Two bosons and an impurity in a one-dimensional trap

Two identical bosons A of mass 4 and an atom B of mass 3 move on a continuous line, each in a harmonic trap with ħ = ω = 1. Pairs repel by gδ(x − x′), with g(AA) = 1 and g(AB) = 0.5. E is the third level of even parity of the internal motion, without the centre of mass's ½.

Bounds are rounded outwards (lower ones down, upper ones up). Gaps come from the printed numbers.

In mass-scaled coordinates this is a plane oscillator, where a pair of reduced mass μ makes a δ line of strength γ = g√μ: 1√2 = 1.4142 for AA and 0.5√(12/7) = 0.65465 for AB. Each ordering fills a wedge of angle φ, with cos²φ = 2 × (12/7)/4² = 3/14 (62.425°) for AAB and cos²φ = (12/7) × (12/7)/3² = 16/49 (55.150°) for ABA. Free levels are 1, 3, 3, 5, 5, 5, 7, 7, …, and hard cores on all three pairs give 3 + 180°/62.425° in AAB, so 3 ≤ E ≤ 5.884.

In the free states with (2, 0) and (0, 2) quanta along and across AA, √π V = 1.4142 × [[1, 0], [0, 1/2]] + 2 × 0.65465 × [[139/392, 99/392], [99/392, 251/392]] ≈ [[1.878, 0.331], [0.331, 1.545]], with eigenvalues 1.341 and 2.082, so first order estimates 3 + 2.082/√π = 4.175.

Weinstein weakens each line by letting it act on only n Hermite modes. With G their free resolvent, each negative eigenvalue of 1/γ + G(ε) is a level lifted above ε. Take ε = 3.5 and the mode exp(−x²/2), which leaves 3 for the motion across. On one line G = Γ(−1.25)/2Γ(−0.75) = −0.4056. Between lines √π G = Σⱼ C(2j, j) 4⁻ʲ cos²ʲφ/(2j + 1 − ε):
AA and AB: −1/2.5 − (3/28)/0.5 + (27/1568)/1.5 + 0.00307/3.5 + 0.000577/5.5 + …, so the whole series gives G = −0.3395
AB and the other AB: −1/2.5 − (8/49)/0.5 + (96/2401)/1.5 + 0.0109/3.5 + 0.00311/5.5 + …, so G = −0.3927.
On AA and the normalized sum of the AB modes (whose coupling to AA gains √2), 1/γ + G = [[0.7071 − 0.4056, −0.4801], [−0.4801, 1.5275 − 0.4056 − 0.3927]], with eigenvalues −0.010 and 1.04. Of three free levels under 3.5, two can stay, so E ≥ 3.5. At 3.55, [[0.363, −0.458], [−0.458, 0.813]] lifts zero of three, too few.

Rayleigh–Ritz with polynomials in each wedge's polar coordinates gives upper bounds. Gaps are relative to the shift from 3, about 0.875.
n | trial functions | lower | upper | gap | time
1 | 6 | 3.50 | 5.72 | 254% | 50 ms
2 | 15 | 3.79 | 3.94 | 17% | 60 ms
4 | 45 | 3.8668 | 3.8747 | 0.90% | 70 ms
8 | 91 | 3.8729 | 3.8747 | 0.21% | 90 ms
16 | 191 | 3.87418 | 3.87470 | 0.059% | 0.17 s
32 | 305 | 3.87452 | 3.87470 | 0.021% | 0.39 s
So 3.87452 ≤ E ≤ 3.87470. Eight modes give 3.467 without AA (whose trial ⟨V⟩ is 0.263) and 3.487 without AB (whose trial ⟨V⟩ is 0.382).

The same methods enclose the other low levels of this symmetry.
level | free | bounds (lower at n = 8) | all cores hard
lowest | 1 | [2.02693, 2.02777] | 1 + 180°/62.425° ≈ 3.883 in AAB
second | 3 | [3.509298, 3.509305] | 1 + 180°/55.150° ≈ 4.264 in ABA
fourth | 5 | [5.378096, 5.378100] | 3 + 180°/55.150° ≈ 6.264 in ABA
fifth | 5 | [5.535566, 5.535591] | 1 + 360°/62.425° ≈ 6.767 in AAB
sixth | 5 | [5.7745, 5.7774] | 5 + 180°/62.425° ≈ 7.883 in AAB

Scaling all couplings:
g(AA), g(AB) | lower at n = 16 | upper
0.1, 0.05 | 3.1136308 | 3.1136324
0.5, 0.25 | 3.50207 | 3.50220
2, 1 | 4.3781 | 4.3794
10, 5 | 5.47108 | 5.47144